¹²⁰Sn in the d5/2–g7/2–s1/2–d3/2–h11/2 shell model with a Gaussian force

¹²⁰Sn is modelled as 20 neutrons outside an inert ¹⁰⁰Sn core, in the finite basis of the orbits 1d5/2, 0g7/2, 2s1/2, 1d3/2 and 0h11/2 at ε = 0, 0.2, 2.4, 2.6 and 3 MeV. They interact only through the force v exp(−r₁₂²/(0.6 b)²), for oscillator orbitals of length b, with v = −48 MeV in spin singlets and 0 MeV in triplets. Bound the ground-state energy E, the lowest of 1.2×10⁷ levels.

Bounds are rounded outwards (lower ones down, upper ones up). Gaps come from the printed numbers, and each set of other percentages is rounded to sum to 100%, counting any unlisted rest.

Some diagonal elements of the interaction V, in MeV:
s1/2–s1/2, J = 0: −0.86
s1/2–d3/2, J = 1, 2: 0, −0.27
s1/2–h11/2, J = 5, 6: −0.20, 0
d3/2–d3/2, J = 0, 2: −0.60, −0.15
d3/2–h11/2, J = 4…7: −0.005, −0.08, −0.01, −0.28
h11/2–h11/2, J = 0, 2, 4, 6, 8, 10: −1.10, −0.36, −0.19, −0.12, −0.09, −0.06
Between J = 0 pairs in d5/2, g7/2, s1/2, d3/2, h11/2, V ≈ [−0.91, −0.43, −0.32, −0.74, −0.53; −0.43, −0.99, −0.21, −0.35, −0.98; −0.32, −0.21, −0.86, −0.26, −0.26; −0.74, −0.35, −0.26, −0.60, −0.43; −0.53, −0.98, −0.26, −0.43, −1.10].

Average over all determinants of (d5/2)⁶ (g7/2)⁸ (s1/2)² (d3/2)⁴. Pair counts times means of the unrounded V are 15·(−0.2229) for d5/2–d5/2, 48·(−0.1198) for d5/2–g7/2, 12·(−0.1685) for d5/2–s1/2, 24·(−0.2195) for d5/2–d3/2, 28·(−0.1727) for g7/2–g7/2, 16·(−0.0979) for g7/2–s1/2, 32·(−0.1062) for g7/2–d3/2, 1·(−0.8575) for s1/2–s1/2, 8·(−0.1685) for s1/2–d3/2 and 6·(−0.2251) for d3/2–d3/2. With Σε = 16.8, this centroid gives E ≤ −12.94.

H is the sum over 190 pairs of V + (ε₁ + ε₂)/19, whose lowest eigenvalues are at least −2.663 (J = 0⁺), −1.186 (J = 2⁺), −0.802 (J = 0⁺), −0.713 (J = 4⁺), −0.464 (J = 9⁻), −0.429 (J = 0⁺) and −0.393 (J = 6⁺). So E ≥ 190·(−2.663) ≥ −505.97. By Yang's bound one pair state holds at most 20·14/(2·32) = 35/8 pairs, so filling the multiplets gives E ≥ (35/8)·(−2.663) + (175/8)·(−1.186) + (35/8)·(−0.802) + (315/8)·(−0.713) + (665/8)·(−0.464) + (35/8)·(−0.429) + (65/2)·(−0.393) ≥ −122.40.

Minimizing ⟨H⟩ over two-body density matrices that obey necessary conditions gives a lower bound. Coupled to good angular momentum, the matrix has 160 entries. D, Q and G require ⟨O†O⟩ ≥ 0 for O = aa, a†a† and a†a, and T1 and T2 require ⟨O†O + OO†⟩ ≥ 0 for a†a†a† and a†a†a, in blocks labelled by the rank and parity of O. Where a row's optimum clearly violates a block not yet imposed, one is named.
conditions | blocks, largest size | E ≥ | gap | violated eigenvalue | time
D | 17, 9 | −505.84 | 40975% | G(1⁺): −14 | 50 ms
DQ | 34, 9 | −170.62 | 13040% | G(1⁺): −4.6 | 0.1 s
DG | 37, 14 | −15.22 | 90% | Q(0⁺): −0.33 | 0.2 s
DQG | 54, 14 | −14.71 | 48% | T2(1/2⁺): −0.14 | 0.3 s
+T1 | 81, 37 | −14.68 | 45% | T2(7/2⁻): −0.050 | 1 s
+T2 | 112, 118 | −14.36 | 18% | – | 19 s
From above, Hartree–Fock (0.2 s) gives −12.94 and seniority 0 (91 states, 0.1 s) gives −14.14. So −14.36 ≤ E ≤ −14.14 MeV, with the lower bound from the +T2 row, whose own certificate isn't printed. Gaps to that upper bound are shares of 1.20 MeV, the trial state's gain below the centroid, and include that state's own error.

In the trial state, the DQG certificate's squares make up its gap of 0.57 MeV (Q 54%, G 46%, D under 1%). Of its 20 G blocks, these matter most. Listed, from unrounded values, are the lowest eigenvalue at the DQ optimum, the MeV lost if the block is dropped, its squares' value in the trial state, and the main transitions in its leading square.
block | eigenvalue | loss | value | transitions
(1⁺) | −4.56 | 4.6 | 0.01 | 26% d5/2→d5/2, 16% h11/2→h11/2, 15% d3/2→d5/2
(2⁻) | −3.56 | 0.42 | 0.05 | 96% h11/2→g7/2, 4% g7/2→h11/2
(3⁺) | −4.56 | 0.35 | 0.003 | 17% d5/2→d5/2, 16% g7/2→g7/2, 14% h11/2→h11/2
(4⁻) | −4.26 | 0.20 | 0.04 | 41% h11/2→d3/2, 41% h11/2→g7/2, 10% h11/2→d5/2
(3⁻) | −3.63 | 0.16 | 0.05 | 56% h11/2→d5/2, 41% h11/2→g7/2
(5⁻) | −4.26 | 0.092 | 0.03 | 35% h11/2→g7/2, 22% h11/2→d3/2, 21% h11/2→s1/2
(5⁺) | −3.99 | 0.072 | <0.001 | 37% d3/2→g7/2, 37% g7/2→g7/2, 7% h11/2→h11/2
(2⁺) | −4.45 | 0.064 | 0.03 | 27% d3/2→d5/2, 22% g7/2→d5/2, 14% d5/2→g7/2

The orbits' occupations (uncertified), and the number of pairs in the fullest J = 0 state, with I the total spin:
optimum | d5/2 | g7/2 | s1/2 | d3/2 | h11/2 | pairs | ⟨I²⟩
DQ | 4.02 | 5.46 | 1.13 | 2.18 | 7.22 | 66.24 | −2358.8
DQG | 5.85 | 7.73 | 1.61 | 3.15 | 1.67 | 1.76 | 0.01
+T1 | 5.85 | 7.73 | 1.64 | 3.10 | 1.68 | 1.89 | 0.0
+T2 | 5.87 | 7.75 | 1.59 | 2.99 | 1.78 | 2.08 | 0.9
Hartree–Fock | 6.00 | 8.00 | 2.00 | 4.00 | 0 | 1.00 | 0
seniority 0 | 5.87 | 7.74 | 1.51 | 2.77 | 2.11 | 2.29 | 0

With ⟨H⟩ ≤ −14.14 added, the last rung proves that the lowest state has, on average, 5.62 to 6.00 nucleons in d5/2, 7.40 to 7.96 in g7/2, 0.86 to 1.99 in s1/2, 1.96 to 3.78 in d3/2 and 0.62 to 3.13 in h11/2. So d3/2 holds at least 0.22 fewer than the 4 of simple filling.